A moment bootstrap for the Hubbard model with exchange on the tetramerized chain at n = 1

Spin-½ electrons move on an infinite one-dimensional lattice with sites A, B, C and D in each cell. Each cell's bonds, with the far end's cell offset in brackets, are of three types:
  α (in tetramers): A–B, C–D, with t = 1, J = 2
  β (in tetramers): B–C, with t = 1, J = 2
  γ (between tetramers): D–A(1), with t = 0.3, J = 0.18
Each site has two bonds.

  H = Σ_bonds [−t T_ij + J S_i·S_j] + Σ_sites (U/2) q_i²,

with T_ij = Σ_σ (c†_iσ c_jσ + h.c.), q_i = n_i − 1 and S_i the spin at i. Here U = 4. There is n = 1 electron per site, and e is the ground-state energy per site. Which families of operators raise the lower bound on e most?

Bounds on e are rounded outwards (lower ones down, upper ones up). Gaps and percentages come from the rounded bounds.

For any operators O_a, the matrix ⟨O_a† O_b⟩ is positive semidefinite. The expectation values (moments) of a ground state averaged over the symmetries of H, particle–hole included, obey this. So the least energy of all symmetric moments that do, and that have the given density, is a lower bound, which a sum of squares certifies. Sites are named by position, so B1 is site B of cell 1. The equations of motion
  [c↑(A1), H] = −0.3 c↑(D0) + 4(n↓(A1) − ½) c↑(A1) − c↑(B1) + 0.09(S(D0)·σ c(A1))↑ + (S(B1)·σ c(A1))↑,
  [c↑(B0), H] = −[c↑(A0) + c↑(C0)] + 4(n↓(B0) − ½) c↑(B0) + ([S(A0) + S(C0)]·σ c(B0))↑
suggest which O to try, with σ the Pauli matrices.

Positive density matrices on single bonds, kept throughout, give e ≥ −1.863434. At that optimum the amplitudes g = ⟨c†_i↑ c_j↑⟩ around site A have Σg² = 2 × 0.361² ≈ 0.261, above Pauli's limit ⟨n↑⟩(1 − ⟨n↑⟩) = 0.500 × 0.500 ≈ 0.250. Operators are taken from windows: those of radius 0 to 5, counted in bonds, around the sites D0 A1 hold 2, 4, 6, 8, 10 and 12 sites. Taking as O every c_i and c†_i in the largest window gives −1.850222. That optimum has Σg² = 2 × 0.322² ≈ 0.207. The site is empty, spin up, spin down or doubly occupied with probabilities 0.059, 0.441, 0.441 and 0.059, for which Cauchy–Schwarz allows 0.441(√0.059 + √0.059)² ≈ 0.104, so no state has these moments. Adding b_iσ = (2n_i,−σ − 1)c_iσ gives −1.550360. With windows of radius 0, 1, 2, 3 and 5 this bound is −1.863434, −1.765779, −1.555161, −1.550548 and −1.550360.

Upper bounds come from trial states. Uncorrelated sites, filled at random so as to minimize just the on-site terms, have energy 0. A Hartree–Fock state (local spins up to 0.44, hardly any net spin) gives e ≤ −0.735427. Matrix-product states of bond dimension 16 and 40 give e ≤ −1.169854 and −1.169860. A gap is the distance from a lower bound to −1.169860, relative to the energy 1.169860 gained over the uncorrelated sites.

Each round now tries every remaining family and keeps the best. One-site operators fill the window of radius 4, and the others that of radius 3, which has 7 bonds. Here a pair i, j is a bond; a triple i, j, k is any three connected sites; l is two bonds from i. Adjoints and all spin components are included. The 4-site ρ is the density matrix of the sites B0 C0 D0 A1. A ground state also has ⟨[H, O]⟩ = 0, which is tried for number-conserving O of low degree whose equation needs no new moments. Each entry is the rise of the rounded lower bound, in percent of the distance 0.380500 from −1.550360 to the upper bound, and 0 stands for anything under 0.05.
family | new moments at first | round 1 | round 2 | round 3 | round 4 | round 5
{n_i, n_i², S_i, c†_i c_j} | 112 | 61.8 | 0 | 0.5 | 0 | 0
{c_i c_i, c_i c_j} | 38 | 0 | 0 | 0 | 0 | 0
q_i c_j | 74 | 5.5 | 0.6 | 0 | 0.1 | 0
S_i c_j | 92 | 95.9 | kept | kept | kept | kept
c†_i c_j c_j | 72 | 1.6 | 0.5 | 0.1 | 0.1 | 0
S_i S_j | 31 | 64.5 | 0 | 0 | 0 | 0
S_i b_j | 92 | 90.8 | 2.0 | 0.5 | 0.3 | 0.2
c†_i c_j c_k | 280 | 58.2 | 1.7 | 1.1 | kept | kept
c_i c_j c_k | 34 | 0 | 0 | 0 | 0 | 0
S_i c_l | 90 | 3.0 | 1.9 | 0.8 | 0.3 | kept
4-site ρ | 456 | 95.4 | 2.1 | kept | kept | kept
⟨[H, O]⟩ = 0 | 0 | no equations | 0.1 | 0.1 | 0 | 0
Once 4-site ρ is in, the gain from {n_i, n_i², S_i, c†_i c_j} grows from 0% to 0.5%. Most of what 4-site ρ offered in round 1 is also supplied by S_i c_j. Most of what S_i b_j offered in round 1 is also supplied by S_i c_j.

In the ladder each row adds to those above it. The last columns are some uncertified means at one optimum. Sums and limits use their unrounded values.
added | moments | largest matrix | seconds for this solve alone | lower bound | gap | T_ij on α | S_i·S_j on α | T_ij on β | S_i·S_j on β | T_ij on γ | Σg² | its Cauchy–Schwarz limit
bonds only | 20 | 4 | <0.1 | −1.863434 | 59% | 1.445 | −0.634 | 1.445 | −0.634 | 1.445 | 0.261 | 0.130
c_i | 32 | 12 | <0.1 | −1.850222 | 58% | 1.288 | −0.662 | 1.288 | −0.662 | 1.288 | 0.207 | 0.104
b_i | 62 | 24 | <0.1 | −1.550360 | 33% | 0.979 | −0.674 | 0.678 | −0.674 | 0.396 | 0.070 | 0.073
S_i c_j | 154 | 38 | <0.1 | −1.185616 | 1.3% | 1.055 | −0.599 | 0.495 | −0.223 | 0.224 | 0.073 | 0.082
4-site ρ | 590 | 38 | 0.5 | −1.177587 | 0.66% | 1.056 | −0.605 | 0.463 | −0.210 | 0.193 | 0.072 | 0.081
c†_i c_j c_k | 931 | 74 | 1 | −1.173459 | 0.31% | 1.063 | −0.608 | 0.473 | −0.201 | 0.156 | 0.072 | 0.081
S_i c_l | 1113 | 86 | 1 | −1.172195 | 0.20% | 1.072 | −0.609 | 0.468 | −0.197 | 0.134 | 0.073 | 0.082
S_i b_j | 1375 | 100 | 2 | −1.171324 | 0.13% | 1.074 | −0.611 | 0.463 | −0.196 | 0.122 | 0.073 | 0.082
all the others at once | 1932 | 128 | 5 | −1.170240 | 0.032% | 1.078 | −0.612 | 0.461 | −0.193 | 0.102 | 0.073 | 0.082
A spin with two neighbours has Σ_j S_i·S_j ≥ −1. In the row 'b_i', site A holds a spin with probability 0.920, which allows −0.920, yet the sum is −1.362. The later rows respect this to 0.01 at that site.

From the bound −1.171324 after round 5, leaving out S_i c_j costs 0.001509; c†_i c_j c_k costs 0.001111; c_i costs 0.000927; S_i c_l costs 0.000903; S_i b_j costs 0.000871; 4-site ρ costs 0.000755; b_i costs 0.000433.

Result: −1.170240 ≤ e ≤ −1.169860, a gap of 0.032%. The best mean-field energy found, −0.735427, is too high by 0.434433 to 0.434813.